The one-dimensional soft-Coulomb model of H₂

Two electrons on a continuous line repel by w(r) = 1/√(r² + 1), in atomic units. Fixed nuclei of charges 1 and 1 at x = −1.25 and 1.25 attract each with v(x) = −1/√((x + 1.25)² + 1) − 1/√((x − 1.25)² + 1). E is the lowest singlet. Nuclear repulsion is not included.

Bounds, including those on v, orbital energies and Onsager's cost, are rounded outwards (lower ones down, upper ones up). Gaps and the percentage recovered come from the printed numbers.

Cutting the line at ±9 with Neumann conditions can only lower E, and v ≥ −0.226 outside. With one or two electrons out there, their repulsion dropped and the rest bounded as below, the energy is at least −1.180 − 0.226 = −1.406 or −2 × 0.226 = −0.452. So a lower bound for |x| < 9 holds on the whole line, up to −1.406.

At the nuclei, v(1.25) = −1/√7.25 − 1 = −1.371. Inside the cuts, orbitals 1 to 7 have energies of at least −1.180, −0.848, −0.489, −0.333, −0.245, −0.164, −0.026. Dropping w gives E ≥ −2 × 1.180 = −2.360.

Onsager: w is positive definite, so the two electrons with countercharges 0.8 and 0.8 at −1.25 and 1.25 have energy ≥ 0, self-terms included. In place of their repulsion, v becomes −0.2/√((x + 1.25)² + 1) − 0.2/√((x − 1.25)² + 1), at a cost of ½(2 + 0.8² + 0.8²)w(0) + 0.64w(2.5) ≤ 1.878. The new levels inside the cuts give E ≥ −2 × 0.196 − 1.878 = −2.270, recovering 16% of w's effect (about 0.575).

A preliminary trial state gives E ≤ −1.78. Bazley's inequality w ≥ P[P(w + c)⁻¹P]⁻¹P − c holds for any projection P and shift c > 0. If P keeps the orbital products with energy under the cutoff −1.78 + c, all others stay at or above −1.78, and a finite matrix gives the bound. For the orbitals (1,1) alone, ⟨w⟩ ≈ 0.651 would become 1/1.282 − 0.2 ≈ 0.580 at c = 0.2. The cutoff −1.58 keeps (1,1), (1,2), (1,3) and (2,2), where 1/(w + 0.2) ≈ [[1.282, 0, −0.238, −0.275], [0, 1.239, 0, 0], [−0.238, 0, 1.826, 0.317], [−0.275, 0, 0.317, 1.620]]. From unrounded entries and orbital energies, H becomes [[−1.737, 0, 0.086, 0.123], [0, −1.420, 0, 0], [0.086, 0, −1.292, −0.098], [0.123, 0, −0.098, −1.237]], which gives −1.789. The best trial state's main configurations in the first eight orbitals have these uncertified weights.
orbitals | energy | in that matrix's lowest state | in the best trial state (hard-wall orbitals)
(1,1) | −2 × 1.180 = −2.360 | 0.8932 | 0.8760
(2,2) | −2 × 0.848 = −1.696 | 0.0616 | 0.0676
(1,3) | −1.180 − 0.489 = −1.669 | 0.0452 | 0.0528
(1,5) | −1.180 − 0.245 = −1.425 | left out | 0.0018
(2,4) | −0.848 − 0.333 = −1.181 | left out | 0.0005
(3,3) | −2 × 0.489 = −0.978 | left out | 0.0004
(1,7) | −1.180 − 0.026 = −1.206 | left out | 0.0003
all others | – | under 0.0005 | 0.0006

Rayleigh–Ritz with walls at ±9 gives upper bounds, and gaps are relative to w's effect, 0.575.
c | cutoff | Neumann states | lower | upper | gap | time
0.2 | −1.58 | 4 | −1.7888 | −1.7811 | 1.3% | 30 ms
0.7 | −1.08 | 11 | −1.7858 | −1.7829 | 0.50% | 40 ms
1.5 | −0.28 | 31 | −1.78506 | −1.78447 | 0.10% | 40 ms
3 | 1.22 | 75 | −1.78489 | −1.78474 | 0.026% | 40 ms
10 | 8.22 | 266 | −1.7848511 | −1.7848444 | 0.0012% | 0.11 s
At the fixed cutoff 1.22, c = 0.15 gives −1.785444, c = 1.5 gives −1.784980, c = 3 gives −1.784885 and c = 3.3 gives only the omitted states' 1.22 − 3.3 = −2.08. Altogether −1.7848511 ≤ E ≤ −1.7848444.

Moving the two nuclei gives:
distance | nuclear repulsion | that plus E
1.5 | w(1.5) = 0.5547 | [−1.45160, −1.45159]
2 | w(2) = 0.4472 | [−1.44190, −1.44189]
2.5 | w(2.5) = 0.37139068 | [−1.4134605, −1.4134537]
3 | w(3) = 0.3162 | [−1.38472, −1.38471]
4 | w(4) = 0.2425 | [−1.35052, −1.35051]
The total rises at each step outwards.